The best shape of cluster for the Hubbard model on the Tasaki square lattice at n = 1

Spin-½ electrons move on an infinite two-dimensional lattice with sites A, B and C in each cell. Each cell's bonds, with the far end's cell offset in brackets, are of two types:
  α (base): A–A(1,0), A–A(0,1), with t = 1
  β (teeth): A–B, A–C, B–A(1,0), C–A(0,1), with t = 0.7
Coordination numbers are 8 for A, and 2 for B and C.

  H = −Σ_bonds t T_ij + Σ_sites U d_i,

with T_ij = Σ_σ (c†_iσ c_jσ + h.c.), n_i = n_i↑ + n_i↓ and d_i = n_i↑ n_i↓. Here U = 4. There is n = 1 electron per site, and e is the ground-state energy per site.

Which of these clusters of six sites gives the highest lower bound on e? Sites are named by position, so B10 is site B of cell (1,0).
  (a) A01 C01 C10 A11 B11 C11
  (b) A01 B01 C01 C10 A11 A12
  (c) A00 B00 A01 B01 A02 A11
  (d) A01 B01 A02 A10 A11 A21
  (e) A01 B01 A10 A11 A12 A21
  (f) A01 A02 A10 A11 B11 A12
  (g) A01 B01 A02 A10 A11 A12
  (h) A00 B00 C00 A01 A10 A11
  (i) A00 B00 A01 B01 A10 A11

Bounds are rounded outwards (lower ones down, upper ones up). Gaps come from the printed numbers.

Averaging a ground state over the lattice's symmetries keeps its energy and gives equivalent terms equal means. The equivalent sites are B ~ C. So if a cluster operator h has the same total coefficient, for each type of term, as one cell of H − μ Σ n_i, then 3e − 3μ = ⟨h⟩, which is at least the lowest level λ of h over all sectors of particle number and Sᶻ. Each bound has its own best μ, and a cluster's means refer to a mixture of the lowest states of h with the right density. A cell has two α bonds and four β bonds, so with the sites numbered as listed, equal weights are:
cluster | bonds | shape | weight of a bond (α, β) | of a site (A, B)
(a) | α 14, β 12 34 45 46 | tree | 2, 1 | 1/2, 1/2
(b) | α 15 56, β 12 13 25 45 | triangle, three dangling sites | 1, 1 | 1/3, 2/3
(c) | α 13 35 36, β 12 34 46 | triangle, three dangling sites | 2/3, 4/3 | 1/4, 1
(d) | α 13 15 45 56, β 12 25 | triangle, three dangling sites | 1/2, 2 | 1/5, 2
(e) | α 14 34 45 46, β 12 24 | triangle, three dangling sites | 1/2, 2 | 1/5, 2
(f) | α 12 14 26 34 46, β 45 | 4-ring, two dangling sites | 2/5, 4 | 1/5, 2
(g) | α 13 15 36 45 56, β 12 25 | triangle, 4-ring, one dangling site | 2/5, 2 | 1/5, 2
(h) | α 14 15 46 56, β 12 13 25 34 | two triangles, 4-ring | 1/2, 1 | 1/4, 1
(i) | α 13 15 36 56, β 12 25 34 46 | two triangles, 4-ring | 1/2, 1 | 1/4, 1

Upper bounds come from trial states. Uncorrelated sites, filled at random so as to minimize just the on-site terms, have energy 0. A Hartree–Fock state (local spins up to 0.45, a net spin of 0.25 per site) gives e ≤ −0.4578. Separate strips holding 5/6 of the bonds, in matrix-product states of bond dimension 120, give e ≤ −0.4441. A gap is the distance from a lower bound to −0.4578, relative to the energy 0.4578 gained over the uncorrelated sites.

Each bound is at its best μ. N lists the particle numbers in one optimal mixture, with uncertified probabilities.
cluster | equal weights | optimized weights | gap | N | seconds
(a) | −1.3018 | −1.2810 | 180% | 6 (0.99), others (0.01) | 0.5
(b) | −1.1105 | −0.9544 | 108% | 5 (0.07), 6 (0.93) | 1
(c) | −1.2400 | −0.9291 | 103% | 5 (0.31), 6 (0.69) | 1
(d) | −1.1144 | −0.9283 | 103% | 5 (0.51), 6 (0.49) | 0.7
(e) | −1.1092 | −0.8796 | 92% | 5 (0.49), 6 (0.51) | 0.7
(f) | −1.5640 | −1.2625 | 176% | 5 (0.357), 6 (0.292), 7 (0.335), 8 (0.013), others (0.003) | 0.6
(g) | −1.1307 | −0.9140 | 99.7% | 5 (0.35), 6 (0.65) | 0.9
(h) | −1.0109 | −0.9036 | 97% | 5 (0.15), 6 (0.85) | 0.5
(i) | −0.9359 | −0.8811 | 92% | 5 (0.18), 6 (0.82) | 0.4

Cluster (e) is best after optimization, while with equal weights (i) is best. More bonds do not settle it: (h) has 8, against 6 in (e). Reweighting helps (c) most, by 0.3109.

The weights of (a), at μ = 2, round to
  h = −2 T_14 − 0.17 T_12 − 2.63(T_34 + T_45 + T_46)/3 + 0.33 d_1 + 3.67 d_4 − 0.05 d_2 + 8.05(d_3 + d_5 + d_6)/3 − 0.16 n_1 − 1.84 n_4 + 0.03 n_2 − 4.03(n_3 + n_5 + n_6)/3.
With 0, 1, 2, … electrons the lowest levels are about 0.00, −3.85, −6.75, −7.95, −9.12, −9.848, −9.843, −9.838, −9.11, −7.94, −6.74, −3.84, 0.00. The proved minimum gives e ≥ [−9.8479 + 2 × 3]/3 ≥ −1.2827. A separate certificate, not shown, has less rounded coefficients, and its own minimum over all particle numbers gives −1.2810.

The weights of (i), at μ = 2.41, round to
  h = −0.85(T_13 + T_56)/2 − 1.15(T_15 + T_36)/2 − 2.8(T_12 + T_25 + T_34 + T_46)/4 + 4(d_1 + d_3 + d_5 + d_6)/4 + 8(d_2 + d_4)/2 − 2.41(n_1 + n_3 + n_5 + n_6)/4 − 4.82(n_2 + n_4)/2.
The levels are about 0.00, −3.08, −6.00, −8.04, −9.63, −9.874, −9.873, −9.70, −9.10, −7.94, −6.57, −4.57, −2.46. The proved minimum gives e ≥ [−9.8737 + 2.41 × 3]/3 ≥ −0.8813. A separate certificate with less rounded coefficients gives −0.8811.

For (e), at μ = 2.78, h is the sum over rows of the coefficient times the average of the operators.
operators | equal share | mean at equal shares (uncertified) | optimized coefficient, rounded
T_ij on α bonds, total −2:
  T_14 | 1/4 | 0.37 | −1.03
  T_34, T_45, T_46 | 3/4 | 0.96 | −0.97
T_ij on β bonds, total −2.8:
  T_12 | 1/2 | 1.47 | −1.15
  T_24 | 1/2 | 0.85 | −1.65
d_i on A, total 4:
  d_1 | 1/5 | 0.08 | 1.15
  d_3, d_5, d_6 | 3/5 | 0.14 | 0.16
  d_4 | 1/5 | 0.18 | 2.69
n_i on A, total −2.78:
  n_1 | 1/5 | 0.84 | −1.15
  n_3, n_5, n_6 | 3/5 | 1.08 | −0.04
  n_4 | 1/5 | 0.92 | −1.59
The terms that leave no choice add 8 d_2 − 5.56 n_2.
The levels are about 0.00, −6.55, −10.38, −10.71, −10.977, −10.979, −10.979, −10.975, −10.938, −10.90, −10.16, −8.30, −4.68. The proved minimum gives e ≥ [−10.9795 + 2.78 × 3]/3 ≥ −0.8799. A separate certificate with less rounded coefficients gives −0.8796. Equal weights let ⟨T_12⟩ exceed ⟨T_24⟩ by 0.62, and the optimum brings both to about 0.96.

The gap 0.4218 of (e) splits among the terms of H by the difference of their uncertified means:
term | coefficient per site | mean in the bound | in the best trial state | part of the gap
T_ij on α bonds | −2/3 | 0.7804 | 0.5876 | 0.129
T_ij on β bonds | −14/15 | 0.9554 | 0.4765 | 0.447
d_i on A | 4/3 | 0.1322 | 0.1854 | 0.071
d_i on B and C | 8/3 | 0.1335 | 0.0493 | −0.225

Two shapes can share H, each adding its own λ. Pairing (e) with (i) gives −0.8772 and with (h) −0.8791, and pairing it with (a), (b), (c), (d), (f) or (g) gains nothing at this precision.

Result: −0.8772 ≤ e ≤ −0.4578, a gap of 92%. The lower bound comes from pairing (e) with (i), by a separate certificate that is not shown.

With U tripled, the optimized bounds become (a) −0.7853, (b) −0.4580, (c) −0.3841, (d) −0.3763, (e) −0.3462, (f) −0.6246, (g) −0.3684, (h) −0.3772 and (i) −0.3900, so the lead is unchanged.